Finite-size gap criteria for an AKLT chain with biaxial anisotropy

On an infinite chain with the Cartesian spin-1 states |x⟩, |y⟩, |z⟩, Ω has amplitudes ⋯A(s₁)A(s₂)⋯, where
A(x) = [[0,4], [4,0]]
A(y) = [[0,5], [−5,0]]
A(z) = [[6,0], [0,−6]]
In H = Σhᵢ, each h projects 2 adjacent sites on the kernel of their density matrix in Ω. Bound the bulk gap Δ.

All bounds are rounded outwards (lower ones down, upper ones up). The percentage width comes from the printed bounds, as does the percentage after “at least”, which is rounded down.

The entries of A(s₁)A(s₂) give the 2-site states that occur in Ω:
(1,1): 16|xx⟩ − 20|xy⟩ + 20|yx⟩ − 25|yy⟩ + 36|zz⟩
(1,2): −24|xz⟩ − 30|yz⟩ + 24|zx⟩ + 30|zy⟩
(2,1): 24|xz⟩ − 30|yz⟩ − 24|zx⟩ + 30|zy⟩
(2,2): 16|xx⟩ + 20|xy⟩ − 20|yx⟩ − 25|yy⟩ + 36|zz⟩
They span 4 of 9 dimensions. Products of length 2 span all 2×2 matrices and 3 sites have exactly 4 zero-energy states. So on any longer stretch those differ only by their end indices, and Ω is the infinite chain's only one. The range of h is the orthogonal complement, spanned by these vectors:
4|xx⟩ + 4|yy⟩ + |zz⟩; 5|xx⟩ − 4|yy⟩ − 5|zz⟩
|xy⟩ + |yx⟩
|xz⟩ + |zx⟩
|yz⟩ + |zy⟩

H² is H plus anticommutators, and only those of overlapping terms can be negative. Projectors obey {h₁,h₂} ≥ −c(h₁ + h₂), where c² is the largest eigenvalue x < 1 of h₁h₂. Its distinct blocks with such an x above 0:
On the 7 states connected to |xxx⟩ h₁ and h₂ have ranks 4 and 4; x = 1/4
On the 7 states connected to |xxy⟩ h₁ and h₂ have ranks 4 and 4; x = 1/4
On the 7 states connected to |xxz⟩ h₁ and h₂ have ranks 4 and 4; x = 1/4
On the 6 states connected to |xyz⟩ h₁ and h₂ have ranks 3 and 3; (4x − 1)²(x − 1) = 0; x = 1/4
So c ≤ 1/2: H² ≥ (1 − 2c)H just fails.

Finite-size criteria. Let εₘ be the least nonzero level of m consecutive terms. Here ε₆ ≥ 0.2065, so for weights wⱼ the translates of (Σwⱼhⱼ)² sum to at least ε₆(Σwⱼ)²H/6, by Cauchy–Schwarz. That sum counts the products of terms n apart with weight qₙ = Σwⱼwⱼ₊ₙ. Compared with q₁H², it lacks only products of commuting terms, which are ≥ 0, and h² = h bounds its excess.
Knabe's flat weights: w = (1, 1, 1, 1, 1, 1), q = (6, 5, 4, 3, 2, 1), so 5H² + H ≥ (6²/6)·0.2065H, and Δ ≥ 0.0478.
Gosset and Mozgunov's j(m + 1 − j): w = (3, 5, 6, 6, 5, 3), q = (140, 126, 96, 61, 30, 9), so 126H² + 14H ≥ (28²/6)·0.2065H, and Δ ≥ 0.103.

The transfer map E(X) = ΣA(s)XA(s)ᵀ is [[36,41], [41,36]] on X₁₁,X₂₂ and [[−36,−9], [−9,−36]] on X₁₂,X₂₁. From (x + 45)(x + 27)(x + 5)(x − 77) = 0 its top eigenvalue is λ = 77, with left eigenvector L = diag(1, 1) and right R = diag(1, 1). The next in modulus is −45, so the correlation length is 1.86.

One site has density matrix [[16,0,0], [0,25,0], [0,0,36]]/77. A single mode Σₓe^(ikx)(Oₓ − ⟨O⟩)Ω is orthogonal to Ω, so Δ is at most its energy f/S, where f and S are the Fourier sums over all x of ⟨O₀†HOₓ⟩ and of the connected Cₓ = ⟨O₀†Oₓ⟩. Cₓ and S come from unrounded values. Leaving out each O that repeats a bound:
O | ⟨O⟩ | C₀, C₁, C₂ | f | k | S | Δ ≤
|x⟩⟨x| | 16/77 | 976/5929, 0, 0 | 0.2408 − 0.08841 cos k | 0 | 976/5929 | 0.926
|x⟩⟨y| | 0 | 25/77, −400/5929, 0.00438 | 4856725/12907433 − (2135475/12907433) cos k | 0 | 625/3157 | 82/77
|x⟩⟨z| | 0 | 36/77, −576/5929, 0.0341 | 0.542 − 0.105 cos k | π | 0.767 | 0.844
|y⟩⟨y| | 25/77 | 0.219, 0, 0 | 0.370 − 0.0690 cos k | 0 | 0.219 | 1.38
|y⟩⟨z| | 0 | 36/77, −900/5929, 0.0887 | 0.532 − 0.0950 cos k | π | 369/308 | 0.524
|z⟩⟨x| | 0 | 16/77, −576/5929, 0.0341 | 0.1893 − 0.1029 cos k | π | 976/1925 | 0.577
|z⟩⟨y| | 0 | 25/77, −900/5929, 0.0887 | 0.296 − 0.0849 cos k | π | 325/308 | 0.361
|z⟩⟨z| | 36/77 | 0.249, 0, 0 | 0.426 − 0.0720 cos k | 0 | 0.249 | 1.43
Optimizing a plane wave of one tensor B that replaces the A's on 1, 2, 3, 4, 5 sites (8, 24, 72, 216, 648 parameters, 3 s) gives Δ ≤ 0.1263, 0.12467, 0.12459, 0.12458, 0.12458 at k = π.

The lower bounds from each length follow. A semidefinite program also finds a γ for which H² − γH splits into positive m-term pieces and positive distant products, so Δ ≥ γ.
m | largest matrix | εₘ ≥ | Knabe | Gosset–Mozgunov | unknowns in the program | γ | seconds
2 | 7 | 1/2 | none | none | 6 | none | 0.01
3 | 21 | 0.3536 | 0.0304 | 0.0744 | 78 | 0.110 | 0.05
4 | 61 | 0.2791 | 0.0388 | 0.0941 | 780 | 0.1223 | 0.6
5 | 183 | 0.2345 | 0.0431 | 0.100 | 7260 | 0.12412 | 69
6 | 547 | 0.2065 | 0.0478 | 0.103 | – | not run | 0.8

So 0.12412 ≤ Δ ≤ 0.12458, a width of 0.37% of the upper bound. The level ε₆ exceeds Δ by at least 65%.

Multiplying A(x) by t and rebuilding h gives these brackets, from γ on 4 terms and B on 4 sites:
t | correlation length | Δ
1/3 | 17.2 | 0.00164 to 0.00170
1/2 | 7.61 | 0.00835 to 0.00856
1 | 1.86 | 0.122 to 0.125
2 | 1.96 | 0.110 to 0.115
3 | 3.58 | 0.0285 to 0.0376